Casimir bounds for Mn₉ as a 9-site fragment of the body-centred cubic lattice

Site 1 is Mn³⁺ (s = 2); sites 2…9 are Mn²⁺ (s = 5/2). H = Σ J Sᵢ·Sⱼ over 14 bonds (model values, cm⁻¹):
J = 6 on 2–4, 2–5, 3–4, 3–5, 4–6, 4–7, 5–6, 5–7, 6–8, 6–9, 7–8, 7–9
J = 4 on 1–2, 1–3
Bound E₀, the lowest of its 8,398,080 energies, by splitting H into solvable pieces.

Bounds are rounded outwards (lower ones down, upper ones up). Gaps, the slack and its shares come from the printed numbers.

If H is a sum of pieces, E₀ is at least the sum of their lowest eigenvalues. S(A) sums the spins on the sites A, so S(A)² = Σ s(s+1) + 2Σ Sᵢ·Sⱼ. Two such spins of sizes a and b, coupled to c (written a ⊗ b → c), have S(A)·S(B) = [c(c+1) − a(a+1) − b(b+1)]/2. Images are under the 16 symmetries generated by (2 3), (8 9), (6 7) and (4 5).

Minimizing each bond, E₀ ≥ −2×4×2×(5/2 + 1) − 12×6×(5/2)×(5/2 + 1) = −686. That would need S₄·S(2,3,6,7) = −4×8.75 = −35, below its minimum −27.5.

A star is a site with some of its neighbours. A linear program shares the couplings among stars:
  6 S₆·S(4,5,8,9) ≥ −6×(5/2)×(10 + 1) = −165; likewise S₇·S(4,5,8,9)
  4 S₂·S(1,4,5) ≥ −4×(5/2)×(7 + 1) = −80; likewise S₃·S(1,4,5)
  2 S₂·S(4,5) ≥ −2×(5/2)×(5 + 1) = −30; likewise S₃·S(4,5)
Pairs in several pieces get their full J: 4 + 2 = 6 on 2–4 (and pairs equivalent by symmetry). So E₀ ≥ −2×165 − 2×80 − 2×30 = −550. Bicliques such as S(4,5)·S(2,3,6,7) gain nothing.

Any state's mean energy bounds E₀ from above. A collinear state with 2, 3, 6, 7 down satisfies every bond and gives −12×37.5 − 2×20 = −490. In a coupled state Sᵢ acts as gᵢS(A) (projection theorem), with g = 1 at first. Joining A to B adds the energy K times the product S(A)·S(B), where K = Σ J gᵢgⱼ over the bonds between them:
  Align S(2,3) to 5: g = 1/2.
  Align S(4,5,8,9) to 10: g = 1/4.
  Align S(6,7) to 5: g = 1/2.
  S(4,5,8,9) with S(6,7), 10 ⊗ 5 → 5: product (30 − 110 − 30)/2 = −55, K = 8×6×(1/4)×(1/2) = 6, energy −330; g scales by (110 − 55)/30 = 11/6 and −5/6.
  S₁ with S(4…9), 2 ⊗ 5 → 7: product (56 − 6 − 30)/2 = 10, K = 0, energy 0; g scales by (6 + 10)/56 = 2/7 and 5/7.
  S(1,4…9) with S(2,3), 7 ⊗ 5 → 2: product (6 − 56 − 30)/2 = −40, K = 2×4×(2/7)×(1/2) + 4×6×(55/168)×(1/2) = 71/14, energy −1420/7.
So E₀ ≤ −330 − 1420/7 = −3730/7, with S = 2.

method | certified E₀ | relative gap to −538.48
14 bonds | ≥ −686.00 | 27%
+ 55 stars | ≥ −550.00 | 2.1%
+ 24 bicliques | ≥ −550.00 | 2.1%
+ mixtures of S(A)², S(B)², S(A)·S(B) (0.2 s) | ≥ −550.00 | 2.1%
SDP, ⟨O†O⟩ ≥ 0 for O linear in the spins (14 moments, <0.1 s) | ≥ −687.97 | 28%
SDP, O quadratic (165 moments, 0.2 s) | ≥ −538.74 | 0.048%
collinear | ≤ −490.00 | 9.0%
coupled | ≤ −532.85 | 1.0%
matrix-product state (41 multiplets kept, S = 2, 2 s) | ≤ −538.48 | 0

Uncertified ⟨Sᵢ·Sⱼ⟩, averaged over images, in the matrix-product state (coupled state in brackets): −5.70 (−5.71) on 1–2, −6.92 (−6.55) on 2–4, −6.62 (−6.88) on 4–6, −7.00 (−6.88) on 6–8. The last split's slack, −538.48 + 550 = 11.52, divides among its pieces by how far their means in that state (from unrounded correlations) exceed their minima:
piece | mean | minimum | share with images
2 S₂·S(4,5) | −27.67 | −30 | 40%
4 S₂·S(1,4,5) | −78.14 | −80 | 32%
6 S₆·S(4,5,8,9) | −163.44 | −165 | 27%
Rounding makes the shares total 99%.